Anticommutation bounds for the XYZ model on a 10-site fragment of the simple cubic lattice

With Pauli matrices X, Y, Z on 10 sites, H is the sum of
XᵢXⱼ + 3YᵢYⱼ − 4ZᵢZⱼ on i–j = 1–2, 1–3, 2–5, 3–5, 4–5, 4–6, 4–8, 5–7, 5–9, 6–7, 7–10, 8–9, 9–10
Bound its lowest eigenvalue E₀.

Bounds, including those on the stars' eigenvalues, are rounded outwards (lower ones down, upper ones up). Percentages come from the printed bounds.

The 39 terms alone give E₀ ≥ −13×1 − 13×3 − 13×4 = −104. If strings P anticommute in pairs, (Σ cP)² = Σ c². Split H into such groups, and add up their minima:
  3Y₁Y₂ − 4Z₁Z₃ ≥ −5
  −4Z₁Z₂ + 3Y₁Y₃ ≥ −5
  X₂X₅ + 3Y₃Y₅ − 4Z₅Z₉ ≥ −√26
  3Y₂Y₅ − 4Z₃Z₅ + X₅X₇ ≥ −√26
  −4Z₂Z₅ + X₃X₅ + 3Y₅Y₉ ≥ −√26
  X₄X₅ + 3Y₄Y₆ − 4Z₄Z₈ ≥ −√26
  3Y₄Y₅ − 4Z₄Z₆ + X₄X₈ ≥ −√26
  −4Z₄Z₅ + X₄X₆ + 3Y₄Y₈ ≥ −√26
  3Y₅Y₇ − 4Z₆Z₇ + X₇X₁₀ ≥ −√26
  −4Z₅Z₇ + X₆X₇ + 3Y₇Y₁₀ ≥ −√26
  X₅X₉ − 4Z₈Z₉ + 3Y₉Y₁₀ ≥ −√26
  3Y₆Y₇ − 4Z₇Z₁₀ ≥ −5
  3Y₈Y₉ − 4Z₉Z₁₀ ≥ −5
  the 4 terms left, one by one, ≥ −4
So E₀ ≥ −4×1 − 4×5 − 9×√26 ≥ −69.892.

Halving some terms between two groups does better:
  X₁X₂ + 1.5Y₁Y₃ ≥ −√3.25
  3Y₁Y₂ − 4Z₁Z₃ ≥ −5
  −2Z₁Z₂ + X₁X₃ ≥ −√5
  −2Z₁Z₂ + 1.5Y₁Y₃ ≥ −2.5
  X₂X₅ − 2Z₃Z₅ + 1.5Y₄Y₅ ≥ −√7.25
  1.5Y₂Y₅ + X₃X₅ − 2Z₄Z₅ ≥ −√7.25
  1.5Y₂Y₅ − 2Z₃Z₅ + 0.5X₅X₇ ≥ −√6.5
  −4Z₂Z₅ + 3Y₃Y₅ + 0.5X₅X₉ ≥ −√25.25
  0.5X₄X₅ + 3Y₄Y₆ − 4Z₄Z₈ ≥ −√25.25
  0.5X₄X₅ − 2Z₄Z₆ + 1.5Y₄Y₈ ≥ −√6.5
  1.5Y₄Y₅ − 2Z₄Z₆ + X₄X₈ ≥ −√7.25
  −2Z₄Z₅ + X₄X₆ + 1.5Y₄Y₈ ≥ −√7.25
  0.5X₅X₇ + 3Y₆Y₇ − 4Z₇Z₁₀ ≥ −√25.25
  3Y₅Y₇ − 4Z₆Z₇ + X₇X₁₀ ≥ −√26
  −4Z₅Z₇ + X₆X₇ + 3Y₇Y₁₀ ≥ −√26
  0.5X₅X₉ − 4Z₈Z₉ + 3Y₉Y₁₀ ≥ −√25.25
  3Y₅Y₉ + X₈X₉ − 4Z₉Z₁₀ ≥ −√26
  −4Z₅Z₉ + 3Y₈Y₉ + X₉X₁₀ ≥ −√26
So E₀ ≥ −√3.25 − 5 − √5 − 2.5 − 4×√7.25 − 2×√6.5 − 4×√25.25 − 4×√26 ≥ −67.905.

Or split H into stars, each with half of each of one site's bonds. Their lowest eigenvalues are at least −4.553 for {1,2,3,6,8,10}, −6.646 for {4,7,9} and −10.471 for {5}, so E₀ ≥ −57.727.

From above, take a stabilizer state with Z₁Z₂ = Z₁Z₃ = Z₂Z₅ = Z₄Z₅ = Z₄Z₆ = Z₄Z₈ = Z₅Z₇ = Z₅Z₉ = Z₇Z₁₀ = +1. Then Z₃Z₅ = Z₁Z₂·Z₁Z₃·Z₂Z₅ = +1, Z₆Z₇ = Z₄Z₅·Z₄Z₆·Z₅Z₇ = +1, Z₈Z₉ = Z₄Z₅·Z₄Z₈·Z₅Z₉ = +1 and Z₉Z₁₀ = Z₅Z₇·Z₅Z₉·Z₇Z₁₀ = +1. The other 26 terms average 0, as each anticommutes with one of these (X₁X₂ with Z₁Z₃, Y₁Y₂ with Z₁Z₃, X₁X₃ with Z₁Z₂, Y₁Y₃ with Z₁Z₂, X₂X₅ with Z₁Z₂, Y₂Y₅ with Z₁Z₂, X₃X₅ with Z₁Z₃, Y₃Y₅ with Z₁Z₃, …). So E₀ ≤ −13×4 = −52.

Diagonalization certifies −54.40856 ≤ E₀ ≤ −54.40855. Relative to that upper bound, the groups are 25% off, the stars 6.1% and the stabilizer state 4.4%. A moment bound minimizes ⟨H⟩ requiring only ⟨O†O⟩ ≥ 0, for O in the span of 1 and:
  the 30 single Paulis (42 moments after symmetry): no gain over −104
  the 39 terms, knowing only which anticommute (Lovász): E₀ ≥ −67.019, 23% off
  the terms, with their true products (99 moments): E₀ ≥ −56.913, 4.6% off
  + all strings on a site or bond (192 moments, 0.2 s): E₀ ≥ −54.980, 1.1% off
  + products of touching terms (811 moments, 5 s): E₀ ≥ −54.427, 0.034% off
  + products of any two terms (2436 moments, 260 s): E₀ ≥ −54.4086, <0.001% off

Uncertified means of each type of term:
term | Lovász | last relaxation | a ground state
XX | −0.283 | 0.171 | 0.171
YY | −0.587 | −0.221 | −0.221
ZZ | 0.778 | 0.924 | 0.924